Two coupled potential curves

(a) A particle on the line with two internal states has H = −d²/dx² + [[V₁, C], [C, V₂]] (ħ²/2m = 1), with V₁ = 4x² + 2x, V₂ = 4x² − 2x + 1 and C = 2. Enclose its lowest energy E₀.
(b) As in (a), with C = 3.

Bounds are rounded outwards (lower ones down, upper ones up). Gaps and percentages come from the rounded numbers as printed.

(a) Each channel obeys −d²/dx² ≥ W′ − W² with a W of its own. So with Uᵢ = Vᵢ + Wᵢ′ − Wᵢ², H ≥ E if U₁ > E and (U₁ − E)(U₂ − E) ≥ C² everywhere.

The uncoupled oscillators' W₁ = 2x + 1/2 and W₂ = 2x − 1/2 give the constants 7/4 and 11/4, so E₀ ≥ 9/4 − √((1/2)² + 4) = 9/4 − √17/2 > 0.1884.

Take W₁ = 23x/12 + 1/3 and W₂ = 23x/12 − 1/6, and E = 1/4. Then
  U₁ − E = 47x²/144 + 13x/18 + 14/9 = (47/144)(x + 52/47)² + 163/141
  U₂ − E = 47x²/144 − 49x/36 + 95/36
  (U₁ − E)(U₂ − E) − C² = 2209x⁴/20736 − 1081x³/5184 + 667x²/1728 − 137x/648 + 17/162 = (2209/20736)x²(x − 46/47)² + (23/81)(x − 137/368)² + 31279/476928
so E₀ ≥ 1/4 = 0.25.

Upper bound. Put exp(−a(x − bᵢ)²/2) in channel i, with overlap exp(−a(b₁ − b₂)²/4). For a = 2, b₁ = −1/6 and b₂ = 1/12, the channels' energies are 1 + 1 − 2/9 = 16/9 and 1 + 1 + 31/36 = 103/36, and their coupling is 2e^(−1/32). So E₀ ≤ 167/72 − √((13/24)² + 4e^(−1/16)) < 0.3068.

So 0.2500 ≤ E₀ ≤ 0.3068, a gap of 3.0% of the height above the lower adiabatic curve's minimum (1.89). Numerically (uncertified) E₀ ≈ 0.30555. On the same scale the lower bounds 0.1884 and 0.2500 miss it by 6.2% and 2.9%, and the upper by 0.066%.

(b) The uncoupled oscillators' W₁ = 2x + 1/2 and W₂ = 2x − 1/2 give the constants 7/4 and 11/4, so E₀ ≥ 9/4 − √((1/2)² + 9) = 9/4 − √37/2 > −0.792.

Take W₁ = W₂ = 11x/6 + 1/12, and E = −3/4. Then
  U₁ − E = 23x²/36 + 61x/36 + 371/144 = (23/36)(x + 61/46)² + 401/276
  U₂ − E = 23x²/36 − 83x/36 + 515/144
  (U₁ − E)(U₂ − E) − C² = 529x⁴/1296 − 253x³/648 + 7x²/288 + 311x/2592 + 4441/20736 = (529/1296)(x² − 11x/23 − 1/4)² + (175/1296)(x + 29/350)² + 170309/907200
so E₀ ≥ −3/4 = −0.75.

For a = 2, b₁ = −1/8 and b₂ = 1/16, the channels' energies are 1 + 1 − 3/16 = 29/16 and 1 + 1 + 57/64 = 185/64, and their coupling is 3e^(−9/512). So E₀ ≤ 301/128 − √((69/128)² + 9e^(−9/256)) < −0.645.

So −0.750 ≤ E₀ ≤ −0.645, a gap of 5.5% of the height above the lower adiabatic curve's minimum (1.90). Numerically (uncertified) E₀ ≈ −0.6464. On the same scale the lower bounds −0.792 and −0.750 miss it by 7.7% and 5.5%, and the upper by 0.074%.